Casimir bounds for Ni₈Fe₅ as a 13-site fragment of the simple cubic lattice

Sites 1, 2, 3, 4, 6, 8, 10, 12 are Ni²⁺ (s = 1); sites 5, 7, 9, 11, 13 are Fe³⁺ (s = 5/2). H = Σ J Sᵢ·Sⱼ over 18 bonds (model values, cm⁻¹):
J = 40 on 9–11, 11–13
J = 20 on 1–5, 3–7, 4–9, 5–6, 5–10, 6–7, 6–11, 7–12, 8–13, 10–11, 11–12
J = 12 on 1–2, 2–3
J = −4 on 2–6, 4–6, 6–8
Bound E₀, the lowest of its 5.1×10⁷ energies, by splitting H into solvable pieces.

Bounds, including those in the coupled state's steps, are rounded outwards (lower ones down, upper ones up). Gaps, the slack and its shares come from the printed numbers.

If H is a sum of pieces, E₀ is at least the sum of their lowest eigenvalues. S(A) sums the spins on the sites A, so S(A)² = Σ s(s+1) + 2Σ Sᵢ·Sⱼ. Two such spins of sizes a and b, coupled to c (written a ⊗ b → c), have S(A)·S(B) = [c(c+1) − a(a+1) − b(b+1)]/2. Images are under the 4 symmetries generated by (4 8)(9 13) and (1 3)(5 7)(10 12).

Minimizing each bond, E₀ ≥ −2×12×1×(1 + 1) − 11×20×1×(5/2 + 1) − 3×4×1×1 − 2×40×(5/2)×(5/2 + 1) = −1530. That would need S₁₁·S(6,9,10,12,13) = −3×3.5 − 2×8.75 = −28, below its minimum −22.5.

A star is a site with some of its neighbours. A linear program shares the couplings among stars:
  20 S₆·S(5,7,11) ≥ −20×1×(15/2 + 1) = −170
  20 S₁₁·S(9,10,13) ≥ −20×(5/2)×(6 + 1) = −350; likewise S₁₁·S(9,12,13)
  12 S₁·S(2,5) ≥ −12×1×(7/2 + 1) = −54; likewise S₃·S(2,7)
  8 S₅·S(1,10) ≥ −8×2×(5/2 + 1) = −56; likewise S₇·S(3,12)
  −4 S₂·S₆ ≥ −4×1×1 = −4
  −4 S₄·S₆ ≥ −4×1×1 = −4; likewise S₆·S₈
  20 S₄·S₉ ≥ −20×1×(5/2 + 1) = −70; likewise S₈·S₁₃
  12 S₅·S₁₀ ≥ −12×1×(5/2 + 1) = −42; likewise S₇·S₁₂
Pairs in several pieces get their full J: 12 + 8 = 20 on 1–5, 5–10; 2×20 = 40 on 9–11 (and pairs equivalent by symmetry). So E₀ ≥ −170 − 2×350 − 2×54 − 2×56 − 4 − 2×4 − 2×70 − 2×42 = −1326. Bicliques such as S(1,6)·S(2,5) gain nothing.

Any state's mean energy bounds E₀ from above. A collinear state with 2, 4, 5, 7, 8, 11 down frustrates 2–6, 4–6, 6–8 and gives −2×250 − 11×50 − 2×12 + 3×4 = −1062. In a coupled state Sᵢ acts as gᵢS(A) (projection theorem), with g = 1 at first. Joining A to B adds the energy K times the product S(A)·S(B), where K = Σ J gᵢgⱼ over the bonds between them:
  Align S(1,6) to 2: g = 1/2.
  Align S(2,7) to 7/2: g = 2/7 for s = 1 and 5/7 for s = 5/2.
  Align S(4,8) to 2: g = 1/2.
  Align S(9,10,12,13) to 7: g = 1/7 for s = 1 and 5/14 for s = 5/2.
  S(2,7) with S₃, 7/2 ⊗ 1 → 5/2: product (8.75 − 15.75 − 2)/2 = −4.5, K = 12×(2/7) + 20×(5/7) = 124/7, energy −558/7; g scales by (15.75 − 4.5)/8.75 = 9/7 and −2/7.
  S(2,3,7) with S₅, 5/2 ⊗ 5/2 → 5: product (30 − 8.75 − 8.75)/2 = 6.25, K = 0, energy 0; g scales by 1/2 and 1/2.
  S(1,6) with S(2,3,5,7), 2 ⊗ 5 → 3: product (12 − 6 − 30)/2 = −12, K = 12×(9/49)×(1/2) + 2×20×(1/2)×(1/2) − 4×(9/49)×(1/2) + 20×(45/98)×(1/2) = 751/49, energy −9012/49; g scales by (6 − 12)/12 = −1/2 and 3/2.
  S(1,2,3,5,6,7) with S(4,8), 3 ⊗ 2 → 5: product (30 − 12 − 6)/2 = 6, K = −2×4×(−1/4)×(1/2) = 1, energy 6; g scales by (12 + 6)/30 = 3/5 and 2/5.
  S(9,10,12,13) with S₁₁, 7 ⊗ 5/2 → 9/2: product (24.75 − 56 − 8.75)/2 = −20, K = 2×40×(5/14) + 2×20×(1/7) = 240/7, energy −4800/7; g scales by (56 − 20)/24.75 = 16/11 and −5/11.
  S(1…8) with S(9…13), 5 ⊗ 9/2 → 1/2: product (0.75 − 30 − 24.75)/2 = −27, K = 2×20×(1/5)×(40/77) + 20×(16/77)×(9/20) + 20×(−5/11)×(−3/20) + 20×(16/77)×(81/196) > 9.1070, energy < −245.88.
So E₀ ≤ −558/7 − 9012/49 + 6 − 4800/7 − 245.88 < −1189.2, with S = 1/2.

method | certified E₀ | relative gap to −1236.8
18 bonds | ≥ −1530.0 | 24%
+ 103 stars | ≥ −1326.0 | 7.2%
+ 6 bicliques | ≥ −1326.0 | 7.2%
+ mixtures of S(A)², S(B)², S(A)·S(B) on pairs, ≤ 6 connected sites, stars or bicliques (0.6 s) | ≥ −1302.1 | 5.3%
SDP, ⟨O†O⟩ ≥ 0 for O linear in the spins (37 moments, <0.1 s) | ≥ −1644.4 | 33%
SDP, O quadratic (1097 moments, 1 s) | ≥ −1240.0 | 0.26%
collinear | ≤ −1062.0 | 14%
coupled | ≤ −1189.2 | 3.8%
matrix-product state (80 multiplets kept, S = 1/2, 0.9 s) | ≤ −1236.8 | 0

Uncertified ⟨Sᵢ·Sⱼ⟩, averaged over images, in the matrix-product state (coupled state in brackets): −1.18 (−1.19) on 1–2, −3.20 (−3.11) on 1–5, −0.86 (−1.10) on 2–6, −0.82 (−0.75) on 4–6, −3.24 (−2.81) on 4–9, −2.85 (−2.88) on 5–6, −3.14 (−2.42) on 5–10, −2.34 (−1.84) on 6–11, −7.23 (−7.14) on 9–11, −2.40 (−2.86) on 10–11. The last split's slack, −1236.8 + 1326 = 89.2, divides among its pieces by how far their means in that state (from unrounded correlations) exceed their minima:
piece | mean | minimum | share with images
20 S₁₁·S(9,10,13) | −337.3 | −350 | 28%
−4 S₄·S₆ | 3.3 | −4 | 16%
8 S₅·S(1,10) | −50.8 | −56 | 12%
20 S₄·S₉ | −64.8 | −70 | 12%
20 S₆·S(5,7,11) | −160.6 | −170 | 11%
12 S₅·S₁₀ | −37.7 | −42 | 10%
−4 S₂·S₆ | 3.4 | −4 | 8%
12 S₁·S(2,5) | −52.6 | −54 | 3%